Three proposed lower bounds for 10 electrons (5 up, 5 down) in a 3D trap

In the 3D continuum and in oscillator units, 10 electrons (5 up, 5 down) have H = Σ (pᵢ² + rᵢ²)/2 + Σ 3/(4rᵢⱼ), with 45 pairs. E is the lowest energy.
Test these claims.
(a) Keep 0.6 of the trap with the kinetic energy, which scales the energy without repulsion, 25, and 0.4 with the repulsion, for a classical minimum: E ≥ 25·√0.6 + 0.4^(1/3)·50.625/7.5^(1/3).
(b) The ground state without repulsion, at 25, has a mean rᵢⱼ² of 47/9. By Jensen's inequality E ≥ 25 + 33.75/√(47/9).
(c) Use 1/r ≥ 3/(2·2.7) − r²/(2·2.7³) and Σ rᵢⱼ² ≤ 10Σ rᵢ², then fill the softened oscillator: E ≥ 25·√(1 − 7.5/2.7³) + 50.625/2.7.

Final and intermediate bounds are rounded outwards (lower ones down, upper ones up) unless marked otherwise, with their coefficients rounded in the safe direction. Gaps come from the printed bounds.

1. A determinant. Fill the unit oscillator's orbitals, labelled by Cartesian quanta: (0,0,0) (1,0,0) (0,1,0) (0,0,1) (1,1,0) for spin up; (0,0,0) (1,0,0) (0,1,0) (0,0,1) (1,0,1) for spin down. The pair distribution follows from the form factors ⟨a|e^(ik·r)|b⟩, quoted without e^(−x/2), where x = k²/2. Each mode contributes the Laguerre polynomial Lₙ(y) on the diagonal, and the squared modulus (m!/n!)y^(n−m)[Lₘ^(n−m)(y)]² between m < n quanta, with y half the square of that component of k. The squared form factors between different orbitals average to x/3 for (0,0,0)(1,0,0), (0,0,0)(0,1,0), (0,0,0)(0,0,1); x²/15 for (0,0,0)(1,1,0), (1,0,0)(0,1,0), (1,0,0)(0,0,1), (0,1,0)(0,0,1), (0,0,0)(1,0,1); x/3 − 2x²/15 + x³/35 for (1,0,0)(1,1,0), (0,1,0)(1,1,0), (1,0,0)(1,0,1), (0,0,1)(1,0,1); x³/105 for (0,0,1)(1,1,0), (0,1,0)(1,0,1).
Averaged over directions, the square of the diagonal form factors' sum is 100 − 200x/3 + 208x²/15 − 32x³/35 + 8x⁴/315.
Exchange removes the sum of all squared moduli, 5 + 19x²/15 + 2x³/105 + x⁴/105 (spin up) and 5 + 19x²/15 + 2x³/105 + x⁴/105 (spin down).
Halving the rest, Σ⟨e^(ik·rᵢⱼ)⟩ = (45 − 100x/3 + 17x²/3 − 10x³/21 + x⁴/315)e^(−x). By Fourier transformation, xʲe^(−x) adds to ⟨rˢ⟩ the Gaussian's value times (−s/2)(1 − s/2)…(j − 1 − s/2).
In Σ⟨1/rᵢⱼ⟩ the powers of x count as 1, 1/2, 3/4, 15/8, … times √(2/π), which gives (45 − 50/3 + 17/4 − 25/28 + 1/48)·√(2/π) ≤ 25.302.
No particle can lose a quantum, so the centre of mass is in its ground state, and the relative motion has the oscillator energy 10 + 27/2 = 47/2, half of it kinetic.

2. The upper bound. Stretching only the relative coordinates by t gives ⟨H⟩ ≤ 3/2 + 47/(4t²) + 47t²/4 + 18.977/t. At t = 1.18, E ≤ 42.39.

3. A bound that holds. 1/r is convex in r², so 1/r ≥ 3/(2d) − r²/(2d³) for any d > 0, which leaves a solvable oscillator. The sum of rᵢⱼ² is the particle number times the sum of squared distances from the centre of mass, so only the relative modes soften, to a frequency Ω. Here Ω² = 1 − 7.5/d³ and the constant is 50.625/d. Filling shells, the relative modes give at least (47/2)Ω. At and near the optimized d:
d = 2.4: Ω = √(1 − 7.5/2.4³) ≥ 0.6763 and E ≥ 3/2 + (47/2)·0.6763 + 50.625/2.4 ≥ 38.48
d = 2.6: Ω = √(1 − 7.5/2.6³) ≥ 0.7571 and E ≥ 3/2 + (47/2)·0.7571 + 50.625/2.6 ≥ 38.76
d = 3.3: Ω = √(1 − 7.5/3.3³) ≥ 0.8895 and E ≥ 3/2 + (47/2)·0.8895 + 50.625/3.3 ≥ 37.74

4. The claims.
(a) comes to 38.42 (rounded down), and is sound. The trap is at least Σ rᵢⱼ²/20, and each of the 45 terms 0.4r²/20 + 3/(4r) is bounded by its own minimum.
(b) comes to about 39.77, which the bounds here don't decide. The argument fails. Jensen's inequality needs the mean rᵢⱼ² of the interacting state, which is free to expand.
(c) comes to 38.41 (rounded down), and is sound. It softens the centre of mass too, which step 3 avoids.

Result: 38.76 ≤ E ≤ 42.39. Relative to the trial energy's rise above the free level, 42.39 − 25 = 17.39, the gaps are 20.9% (tangent), 22.8% (claim (a)) and 22.9% (claim (c)).